Casimir bounds for spins 1 on a 10-site fragment of the face-centred cubic lattice

All 10 sites have spin s = 1. H = Σ J Sᵢ·Sⱼ over 21 bonds:
J = 3 on 1–2, 2–4, 3–5, 5–6
J = 1 on 1–3, 1–7, 2–5, 2–7, 2–8, 3–7, 4–6, 4–8, 5–7, 5–8, 6–8, 7–8, 7–9, 7–10, 8–9, 8–10, 9–10
Bound E₀, the lowest of its 59,049 energies, by splitting H into solvable pieces.

Bounds are rounded outwards (lower ones down, upper ones up). Gaps, the slack and its shares come from the printed numbers.

If H is a sum of pieces, E₀ is at least the sum of their lowest eigenvalues. S(A) sums the spins on the sites A, so S(A)² = Σ s(s+1) + 2Σ Sᵢ·Sⱼ. Two such spins of sizes a and b, coupled to c (written a ⊗ b → c), have S(A)·S(B) = [c(c+1) − a(a+1) − b(b+1)]/2. Images are under the 8 symmetries generated by (9 10), (1 3)(2 5)(4 6) and (1 4)(3 6)(7 8).

Minimizing each bond, E₀ ≥ −4×3×1×(1 + 1) − 17×1×(1 + 1) = −58. That would need S₇·S(1,2,3,5,8,9,10) = −7×2 = −14, below its minimum −8.

A star is a site with some of its neighbours. A linear program shares the couplings among stars:
  0.5 S₇·S(1,3,8,9,10) ≥ −0.5×1×(5 + 1) = −3; likewise S₈·S(4,6,7,9,10)
  0.5 S₁·S(2,3,7) ≥ −0.5×1×(3 + 1) = −2; likewise S₃·S(1,5,7), S₄·S(2,6,8) and S₆·S(4,5,8)
  0.5 S₂·S(1,4,5) ≥ −0.5×1×(3 + 1) = −2; likewise S₅·S(2,3,6)
  S₂·S(1,4,7) ≥ −1×(3 + 1) = −4; likewise S₂·S(1,4,8), S₅·S(3,6,7) and S₅·S(3,6,8)
  0.5 S₉·S(7,8,10) ≥ −0.5×1×(3 + 1) = −2; likewise S₁₀·S(7,8,9)
Pairs in several pieces get their full J: 2×1 + 2×0.5 = 3 on 1–2; 2×0.5 = 1 on 1–3, 1–7, 2–5, 7–8, 7–9, 9–10 (and pairs equivalent by symmetry). So E₀ ≥ −2×3 − 4×2 − 2×2 − 4×4 − 2×2 = −38. No weights do better: ⟨Sᵢ·Sⱼ⟩ = −1.5 on 1–2, 1–3, 2–4, 3–5, 4–6, 5–6; −1 on 1–7, 2–5, 2–7, 2–8, 3–7, 4–8, 5–7, 5–8, 6–8, 7–9, 7–10, 8–9, 8–10; −2 on 7–8, 9–10 obeys all such inequalities at this energy. But it makes S(7,8,9,10)² = 8 + 2×(−2×2 − 4×1) = −8, below its minimum 0.

Adding triangles and tetrahedra:
  0.5 S₂·S(1,4,5) ≥ −0.5×1×(3 + 1) = −2; likewise S₅·S(2,3,6)
  0.5 S(7,8,9,10)² ≥ 0
  0.5 S₁·S(2,3) ≥ −0.5×1×(2 + 1) = −1.5; likewise S₃·S(1,5), S₄·S(2,6) and S₆·S(4,5)
  0.5 S(1,2,7)² ≥ 0; likewise S(2,4,8)², S(3,5,7)² and S(5,6,8)²
  S₂·S(1,4) ≥ −1×(2 + 1) = −3; likewise S₅·S(3,6)
Pairs in several pieces get their full J: 2×1 + 2×0.5 = 3 on 1–2; 2×0.5 = 1 on 1–3, 2–5 (and pairs equivalent by symmetry). Subtract the squares' s(s+1) terms, 8×2 = 16. So E₀ ≥ −2×2 − 4×1.5 − 2×3 − 16 = −32. Bicliques such as S(7,8)·S(2,5,9,10) gain nothing.

S(A)², S(B)² and S(A)·S(B) commute, so mixed pieces are solvable too, bonded or not:
  −(49/164) S₂·S(3,5…10) + (23/164) S(3,5…10)² is least at 1 ⊗ 1 → 2: −(49/164)×1 + (23/164)×2 = −3/164 [2 images]
  (9/41) S₇·S(1,2,3,5,8,9,10) + (3/82) S(1,2,3,5,8,9,10)² is least at 1 ⊗ 3 → 2: (9/41)×(−4) + (3/82)×12 = −18/41 [2 images]
  −(45/164) S(9,10)·S(1…6) + (49/164) S(1…6)² is least at 2 ⊗ 0 → 2: −(45/164)×0 + (49/164)×0 = 0
  −(25/164) S₁·S(4,5,8,9,10) + (3/82) S(4,5,8,9,10)² is least at 1 ⊗ 2 → 3: −(25/164)×2 + (3/82)×6 = −7/82 [4 images]
  −(49/164) S₁·S(4,5,6,8) + (27/328) S(4,5,6,8)² is least at 1 ⊗ 1 → 2: −(49/164)×1 + (27/328)×2 = −11/82 [4 images]
  (16/41) S₂·S(1,4,5,7) + (2/41) S(1,4,5,7)² is least at 1 ⊗ 4 → 3: (16/41)×(−5) + (2/41)×20 = −40/41 [4 images]
  −(29/82) S₂·S(3,5,6) + (29/328) S(3,5,6)² is least at 1 ⊗ 2 → 3: −(29/82)×2 + (29/328)×6 = −29/164 [2 images]
  (38/41) S₂·S(1,4) − (57/328) S(1,4)² is least at 1 ⊗ 2 → 1: (38/41)×(−3) − (57/328)×6 = −627/164 [2 images]
Pairs in several pieces get their full J: 38/41 + 49/82 + 2×16/41 + 23/82 + 29/164 + 27/164 + 3/41 = 3 on 1–2; 49/82 + 2×27/164 + 3/41 = 1 on 1–3; 49/82 + 23/82 + 29/164 + 2×4/41 − 2×25/164 − 2×49/164 − 57/164 = 0 on 1–4; 49/82 + 27/164 + 2×4/41 + 2×3/41 − 25/164 − 2×49/164 − 29/82 = 0 on 1–5; 49/82 − 2×49/164 = 0 on 1–6; 23/82 + 9/41 + 2×27/164 + 4/41 + 3/41 = 1 on 1–7; 23/82 + 4/41 + 3/41 − 25/164 − 49/164 = 0 on 1–8; 23/82 + 2×3/41 − 25/164 − 45/164 = 0 on 1–9; 49/82 + 4×16/41 + 2×3/41 − 2×49/164 − 2×29/82 = 1 on 2–5; 16/41 + 23/82 + 9/41 + 27/164 + 4/41 + 2×3/41 − 49/164 = 1 on 2–7; 23/82 + 4×3/41 − 45/164 − 49/164 = 0 on 2–9; 2×23/82 + 2×9/41 = 1 on 7–8; 2×23/82 + 9/41 + 3×3/41 = 1 on 7–9; 2×23/82 + 6×3/41 = 1 on 9–10 (and pairs equivalent by symmetry). Subtract the squares' s(s+1) terms, (1137/164)×2 = 1137/82. So E₀ ≥ −2×3/164 − 2×18/41 − 4×7/82 − 4×11/82 − 4×40/41 − 2×29/164 − 2×627/164 − 1137/82 = −1130/41.

Any state's mean energy bounds E₀ from above. A collinear state with 2, 3, 6, 7, 8 down frustrates 2–7, 2–8, 3–7, 6–8, 7–8, 9–10 and gives −4×3 − 11×1 + 6×1 = −17. In a coupled state Sᵢ acts as gᵢS(A) (projection theorem), with g = 1 at first. Joining A to B adds the energy K times the product S(A)·S(B), where K = Σ J gᵢgⱼ over the bonds between them:
  Align S(1,4) to 2: g = 1/2.
  Align S(3,6) to 2: g = 1/2.
  S₇ with S₈, 1 ⊗ 1 → 0: product (0 − 2 − 2)/2 = −2, K = 1, energy −2.
  S₉ with S₁₀, 1 ⊗ 1 → 0: product (0 − 2 − 2)/2 = −2, K = 1, energy −2.
  S(3,6) with S₅, 2 ⊗ 1 → 1: product (2 − 6 − 2)/2 = −3, K = 2×3×(1/2) = 3, energy −9; g scales by (6 − 3)/2 = 3/2 and −1/2.
  S₂ with S(3,5,6), 1 ⊗ 1 → 2: product (6 − 2 − 2)/2 = 1, K = 1×(−1/2) = −0.5, energy −0.5; g scales by 1/2 and 1/2.
  S(1,4) with S(2,3,5,6), 2 ⊗ 2 → 0: product (0 − 6 − 6)/2 = −6, K = 2×3×(1/2)×(1/2) + 2×1×(3/8)×(1/2) = 1.875, energy −11.25.
So E₀ ≤ −2×2 − 9 − 0.5 − 11.25 = −24.75, with S = 0.

method | certified E₀ | relative gap to −25.525
21 bonds | ≥ −58.000 | 127%
+ 316 stars | ≥ −38.000 | 49%
+ 16 triangles and tetrahedra | ≥ −32.000 | 25%
+ 37 bicliques | ≥ −32.000 | 25%
21 pieces as above | ≥ −27.561 | 8.0%
best mixed pieces found (0.4 s) | ≥ −27.405 | 7.4%
SDP, ⟨O†O⟩ ≥ 0 for O linear in the spins (14 moments, <0.1 s) | ≥ −35.090 | 37%
SDP, O quadratic (232 moments, 0.2 s) | ≥ −25.814 | 1.1%
collinear | ≤ −17.000 | 33%
coupled | ≤ −24.750 | 3.0%
matrix-product state (19 multiplets kept, S = 0, 0.8 s) | ≤ −25.525 | 0

Uncertified ⟨Sᵢ·Sⱼ⟩, averaged over images, in the matrix-product state (coupled state in brackets): −1.451 (−1.500) on 1–2, −1.228 (−1.125) on 1–3, −0.224 (0.000) on 1–7, −0.808 (−0.500) on 2–5, −0.010 (0.000) on 2–7, −1.914 (−2.000) on 7–8, 0.000 (0.000) on 7–9, −2.000 (−2.000) on 9–10. The last split's slack, −25.525 + 27.561 = 2.036, divides among its pieces by how far their means in that state (from unrounded correlations) exceed their minima:
piece | mean | minimum | share with images
(16/41) S₂·S(1,4,5,7) + (2/41) S(1,4,5,7)² | −0.808 | −40/41 | 33%
−(49/164) S₁·S(4,5,6,8) + (27/328) S(4,5,6,8)² | 0.015 | −11/82 | 29%
(38/41) S₂·S(1,4) − (57/328) S(1,4)² | −3.703 | −627/164 | 12%
−(25/164) S₁·S(4,5,8,9,10) + (3/82) S(4,5,8,9,10)² | −0.035 | −7/82 | 10%
(9/41) S₇·S(1,2,3,5,8,9,10) + (3/82) S(1,2,3,5,8,9,10)² | −0.365 | −18/41 | 7%
−(49/164) S₂·S(3,5…10) + (23/164) S(3,5…10)² | 0.014 | −3/164 | 3%
−(29/82) S₂·S(3,5,6) + (29/328) S(3,5,6)² | −0.147 | −29/164 | 3%
−(45/164) S(9,10)·S(1…6) + (49/164) S(1…6)² | 0.052 | 0 | 3%